A lower bound from overlapping impurity models for a C₂₀H₁₄ dianion with four hexagons in the Hubbard model

The neutral parent is C₂₀H₁₄, with the SMILES C=Cc1ccc2ccc3ccc(C=C)c4ccc1c2c34. Its 20 carbons, numbered in that order, have one π orbital each, and the 23 bonds are 1–2–…–14, 15–16–17–18–19–20, 3–18, 6–19, 9–20, 12–15 and 15–20. The Hamiltonian is H = −t Σ hᵢⱼ + U Σ nᵢ↑nᵢ↓, where hᵢⱼ = Σσ (c†ᵢσ cⱼσ + h.c.) hops along a bond. Here t = 1 and U = 1.5, so energies are in units of t.

We bound E₀, the lowest energy of this finite lattice model with 22 π electrons, by writing H as small impurity models plus free electrons.

Bounds are rounded outwards (lower ones down, upper ones up). Gaps and their percentages come from the printed numbers.

The Hückel levels are ±2.567, ±2.142, ±1.874, ±1.573, ±1.473, ±1 (three times), ±0.739 and ±0.340, so 22 free electrons close a shell below a gap of 0.399. The best determinant found gives −17.628 and a matrix-product state of bond dimension 320 gives E₀ ≤ −18.318. The difference, 0.690, serves as the correlation energy.

Let P be the spin-summed density matrix of free electrons at a temperature τ. For τ = 0.5, the best of seven tried for single atoms, the chemical potential is 0.30 and the occupations, each rounded from its full value, are 1.99 (×2), 1.97, 1.95, 1.94, 1.86 (×3), 1.78, 1.57, 0.96, 0.59, 0.40 (×3), 0.18, 0.15, 0.08, 0.05 and 0.02. In P, atom i is tied to just one other orbital, its bath fᵢ ∝ Σ Pᵢⱼcⱼ over j ≠ i. Since 1.5n↑n↓ = 0.75(n − 1)² + 0.75(n − 1), we take from H, for each atom, the two-orbital piece 0.75(nᵢ − 1)² − vΣσ(c†ᵢσfᵢσ + h.c.) + a(nᵢ − 1) + b(Σσ f†ᵢσfᵢσ − 1), with fᵢ normalized. What remains has no interaction, and the lowest energies of all the parts add up to a lower bound, although the fᵢ overlap. A piece's lowest energy is taken over all electron numbers. Below, fᵢ is row i of 100P, rounded and without its smallest entries, for the first of the equivalent atoms; v, a and b are tuned; and the slack is the piece's mean in the symmetry-averaged trial state less its bound.

atoms | fᵢ ∝ | v | a | b | energy ≥ | slack
1, 14 | 65c₂ − 9c₄ − 8c₁₈ − 7c₃ + 3c₆ | 0.35 | −0.61 | −0.24 | −0.4509 | 0.043
2, 13 | 65c₁ + 48c₃ − 6c₅ − 6c₁₇ − 4c₄ − 4c₁₉ − 3c₁₈ | 0.5 | −0.57 | −0.41 | −0.6988 | 0.042
3, 12 | 51c₄ + 48c₂ + 45c₁₈ − 11c₆ − 7c₁ − 6c₁₆ − 4c₅ − 4c₁₇ + 3c₈ − 3c₂₀ | 0.5 | −0.62 | −0.4 | −0.7040 | 0.048
4, 11 | 58c₅ + 51c₃ − 12c₁₉ − 9c₁ − 7c₇ − 5c₁₇ − 4c₂ − 4c₆ + 3c₉ + 3c₁₅ | 0.47 | −0.59 | −0.37 | −0.6481 | 0.049
5, 10 | 58c₄ + 50c₆ − 12c₁₈ − 7c₈ − 6c₂ − 5c₇ − 4c₃ − 4c₂₀ + 3c₁₆ + 3c₁₇ − 3c₁₉ | 0.48 | −0.6 | −0.38 | −0.6667 | 0.043
6, 9 | 50c₅ + 50c₇ + 46c₁₉ − 11c₃ − 11c₉ − 4c₄ − 4c₈ − 4c₁₅ − 4c₁₇ + 3c₁ + 3c₁₁ | 0.52 | −0.57 | −0.44 | −0.7354 | 0.053
7, 8 | 58c₈ + 50c₆ − 13c₂₀ − 7c₄ − 7c₁₀ − 5c₅ − 4c₉ − 4c₁₈ + 3c₁₂ + 3c₁₆ | 0.47 | −0.55 | −0.38 | −0.6437 | 0.049
15, 18 | 51c₁₆ + 47c₂₀ + 45c₁₂ − 12c₁₀ − 12c₁₈ − 8c₁₄ − 4c₆ − 4c₈ − 4c₁₇ + 3c₄ − 3c₁₃ | 0.56 | −0.62 | −0.48 | −0.8127 | 0.046
16, 17 | 58c₁₇ + 51c₁₅ − 13c₁₉ − 6c₃ − 6c₁₃ − 5c₁₁ − 4c₉ − 4c₁₂ − 4c₁₈ + 3c₅ + 3c₇ + 3c₁₀ − 3c₂₀ | 0.45 | −0.53 | −0.36 | −0.6067 | 0.046
19, 20 | 48c₂₀ + 47c₁₈ + 46c₆ − 13c₈ − 13c₁₆ − 12c₄ − 4c₂ − 4c₁₀ − 3c₅ − 3c₁₂ − 3c₁₇ | 0.56 | −0.57 | −0.38 | −0.8141 | 0.049

The 20 pieces add up to at least −13.5622. H's one-body matrix less theirs has eigenvalues e = −0.3590, 0.0711, 0.2238, 0.4945, 0.6105, 0.7238, 0.7795, 0.8099, 0.8642, 0.8644, 0.8685 (twice), 0.9714, 1.0305, 1.0621, 1.4592, 1.5442, 1.8451, 2.1184 and 2.4894, and the remainder is Σ e(n − 1) over those orbitals, plus (U/2)(22 − 20) = 1.5. With 22 electrons Σ e(n − 1) is at least −7.438, so E₀ ≥ 1.5 − 7.438 − 13.5622 = −19.5002. The 20 pieces' slacks add up to 0.936, which is 79% of the 1.1822 between this and the upper bound. The pieces take so much hopping that the gap at the Fermi level shrinks from 0.399 to almost nothing in the remainder.

With P unrounded, τ sets how far the baths reach. A piece can also be a bond with its baths (orthogonalized to it and each other), any one-body terms and tuned shares of U. Each bound is found and verified in about 0.2 s for atoms and 1.5 s for bonds, and gaps are shares of the correlation energy.

τ | neighbours' share of Σ Pᵢⱼ², i ≠ j | E₀ ≥ from 20 atoms | gap | E₀ ≥ from 23 bonds | gap
0.1 | 84% | −20.076 | 255% | −18.943 | 91%
0.2 | 88% | −19.594 | 185% | −18.953 | 92%
0.3 | 91% | −19.488 | 170% | −18.910 | 86%
0.5 | 95% | −19.468 | 167% | −18.905 | 85%
0.7 | 97% | −19.602 | 186% | −18.946 | 91%
1 | 99% | −19.841 | 221% | −19.021 | 102%
2 | 99.8% | −20.149 | 265% | −19.153 | 121%

Without baths, the bounds and gaps are −23.738 (786%) for atoms, −22.109 (549%) for bonds, −20.541 (322%) for triples and −19.558 (180%) for connected sets of four. At best, −18.905 ≤ E₀ ≤ −18.318. At other U, the best of those temperatures give:

U | best determinant | E₀ ≤ | τ | E₀ ≥ from atoms | gap | τ | E₀ ≥ from bonds | gap
2 | −14.599 | −15.827 | 0.5 | −17.455 | 133% | 0.5 | −16.665 | 68%
4 | −4.283 | −7.269 | 1 | −10.611 | 112% | 1 | −8.891 | 54%
8 | 8.269 | 5.230 | 2 | 0.092 | 169% | 2 | 2.630 | 86%